N–H stretches of fluoroamine with 3 quanta

In fluoroamine (SMILES NF), take 2 N–H bonds that share their N atom, and no other motion. With Δrᵢ a bond's extension and Morse parameters a = 2.16 Å⁻¹, let xᵢ = aᵢΔrᵢ ∈ ℝ, pᵢ = −i∂/∂xᵢ and yᵢ = 1 − exp(−xᵢ). Masses, angles and B3LYP/def2-TZVPP force constants, rounded, give in cm⁻¹

H = 83.7(p₁² + p₂²) − 3p₁p₂ + 35900(y₁² + y₂²) − 400y₁y₂.

With eigenvalues E₀ ≤ E₁ ≤ … counted by multiplicity, enclose the cluster E₆ to E₉, in which the bonds share 3 quanta. All claims are about this model, not about experiment.

Bounds, including derived ones and the highest Ritz value, are rounded outwards (lower ones down, upper ones up), and the fraction paid for each cross term is rounded up. Percentages come from the printed numbers.

Uncoupled, the Morse levels are 3466.889(v + ½) − 83.7(v + ½)². In products of those states the cluster's diagonal energies are 12819.7 for |30⟩, |03⟩; 13152.6 for |21⟩, |12⟩. Moving one quantum gives elements such as ⟨30|H|21⟩ = −60.3 and ⟨21|H|12⟩ = −69.8; for harmonic bonds 1 and 2 with a single quantum it would be −1.5·20.71 − 200/20.71 = −40.7, where 20.71 is √(35900/83.7). The eigenvalues of this block are the usual local-mode estimate, and are not bounds.

To count levels, pay for each cross term out of its two squares (2|ab| ≤ a² + b²). That leaves 0.982 of the pᵢ² terms and 0.994 of the yᵢ² terms, so H is at least a sum of Morse oscillators with levels 3425.223(v + ½) − 82.1934(v + ½)². It gives E₆ ≥ 12673.4, which is 131 too low. But it has just 10 states with at most 3 quanta, and the lowest of the others, |04⟩, proves E₁₀ ≥ 15441.1.

That is 2211 above the highest Ritz value in those 10 products, 13230.58, so Temple's inequality, with that Ritz vector's variance, gives E₉ ≥ 13229.36. For the other levels it would divide by spacings inside the cluster. Lehmann's method needs only the outer gap: if (H − λ)(H − 15441.1) is negative on a j-dimensional space, then E_(10−j) > λ. The table gives the distance between Lehmann's and Ritz's bounds before rounding (but with their floating-point margins), for three levels and for the widest in the cluster, which is also given relative to the cluster's spread of 425.

quanta in the basis | functions | E₀ | E₆ | E₉ | widest | widest/spread | time
≤ 3 | 10 | 0.00032 | 0.67 | 1.2 | 1.6 | 0.38% | 20 ms
≤ 5 | 21 | 4.6×10⁻⁶ | 0.12 | 0.066 | 0.22 | 0.052% | 20 ms
≤ 7 | 36 | 2.5×10⁻⁷ | 0.0042 | 0.0016 | 0.0056 | 0.0013% | 30 ms
≤ 9 | 55 | 1.5×10⁻⁷ | 0.00021 | 8.1×10⁻⁵ | 0.00023 | 5.4×10⁻⁵% | 40 ms

The best enclosures are 3424.74066 ≤ E₀ ≤ 3424.74067 and the following. The last column is the Ritz state's weight on products with all quanta in one bond, uncertified.

level | enclosure | block's eigenvalue | which is | weight
E₆ | [12804.8981, 12804.8984] | 12805.089 | too high | 0.95
E₇ | [12811.5145, 12811.5148] | 12811.830 | too high | 0.98
E₈ | [13096.7054, 13096.7057] | 13097.263 | too high | 0.05
E₉ | [13229.9682, 13229.9684] | 13230.384 | too high | 0.02

The same calculation encloses the lower clusters. The lowest 2 levels of a cluster span [75.559, 75.560] with 1 quantum, [30.533, 30.534] with 2 and [6.6161, 6.6167] with 3. So for these N–H bonds the span provably shrinks from 1 to 3 quanta.

Gaps and ratios use the printed bounds unless stated. Intermediate decimals and uncertified values are each rounded from full precision.